Two unequal rooms joined by two doors

The hard box 0 < x < 3, 0 < y < 4 has a thin hard wall at x = 2, open for 0 < y < 1 and 2 < y < 3. Bound the lowest levels of the continuum −∇².

Bounds, including those on the lowest level's shift, are rounded outwards (lower ones down, upper ones up). Gaps, percentages and the shift come from the printed numbers.

Without the wall, the first levels are 25π²/144 = 1.713 and 13π²/36 = 3.564. With the doors shut, the first is 5π²/16 = 3.08425. At energy E, the mode sin qy with q = mπ/4 has κ = √(q² − E), and with unit value at the wall and zero at both ends, its slope drops there by D = κ(coth 2κ + coth κ).

Weinstein's method lowers the levels by relaxing ψ = 0 on the wall to the single condition ∫gψ dy = 0. Take g = 7 on (1, 1.25), 5 on (1.25, 1.75), 12 on (1.75, 2), 10 on (3, 3.25) and 2 on (3.25, 4), so that G = ∫g sin qy dy = [7 cos(q) − 2 cos(5q/4) + 7 cos(7q/4) − 12 cos(2q) + 10 cos(3q) − 8 cos(13q/4) − 2 cos(4q)]/q. At E = 2.76:

m | κ | D | G | G²/D ≤
1 | 1.46395i | −6.589 | 8.639 | −11.32
2 | 0.5409i | 1.188 | 0.787 | 0.53
3 | 1.6708 | 3.468 | 0.269 | 0.03
4 | 2.6664 | 5.359 | −6.0413 | 6.82
5 | 3.558 | 7.122 | 0.434 | 0.03
6 | 4.410 | 8.821 | 2.730 | 0.85
7 | 5.241 | 10.48 | −2.382 | 0.55
8 | 6.060 | 12.12 | 0.477 | 0.02
9 | 6.871 | 13.74 | 1.818 | 0.25
10 | 7.676 | 15.35 | 0.909 | 0.06

The later terms add at most 1.83, for a total of at most −0.35. A negative total means that the constraint removes the one level below E, so λ₁ ≥ 2.76. From above, let ψ solve −∇²ψ = Eψ in each room. Across the doors it is piecewise linear, with 0 at the ends and 1 at 0.5 and 3 at 2.5. Its transform is F = [4 sin(q/2) − 2 sin(q) − 6 sin(2q) + 12 sin(5q/2) − 6 sin(3q)]/q². At E = 2.89:

m | κ | D | F | F²D ≤
1 | 1.507697i | −11.788 | 1.5570 | −28.57
2 | 0.6501i | 1.035 | −0.671 | 0.47
3 | 1.6315 | 3.398 | −0.100 | 0.04
4 | 2.642 | 5.311 | 1.621 | 13.96
5 | 3.540 | 7.086 | −0.080 | 0.05
6 | 4.395 | 8.791 | −0.435 | 1.67
7 | 5.228 | 10.46 | 0.803 | 6.75
9 | 6.861 | 13.72 | −0.4858 | 3.24
10 | 7.668 | 15.34 | 0.157 | 0.38
11 | 8.470 | 16.94 | 0.017 | 0.01

The modes that the table skips have F = 0. The later terms add at most 1.44, for a total of at most −0.56. This has the sign of ∫|∇ψ|² − Eψ², so λ₁ ≤ 2.89. With several functions of each kind the sums become matrices, whose negative eigenvalues count the levels. The first row below starts afresh, with a constant g on each piece of wall and a single hat function in each door, and later rows subdivide these, most finely near the wall's tips.

functions g, ψ | λ₁ | λ₂ | λ₃ | λ₄ | λ₁'s gap/shift | time
2, 2 | 2.67 to 2.89 | 4.28 to 4.73 | 6.46 to 7.71 | 7.07 to 7.94 | 79% | 0.1 s
7, 5 | 2.772 to 2.841 | 4.581 to 4.664 | 7.11 to 7.52 | 7.52 to 7.70 | 25% | 0.2 s
14, 12 | 2.796 to 2.814 | 4.611 to 4.632 | 7.27 to 7.38 | 7.579 to 7.617 | 6.5% | 0.2 s
31, 29 | 2.8040 to 2.8054 | 4.620 to 4.622 | 7.316 to 7.325 | 7.595 to 7.599 | 0.50% | 0.4 s

The shift of λ₁ from the shut room is 0.2788 to 0.2803, and the table divides by the first. That is 20% of what removing the wall would give, with 50% of it open.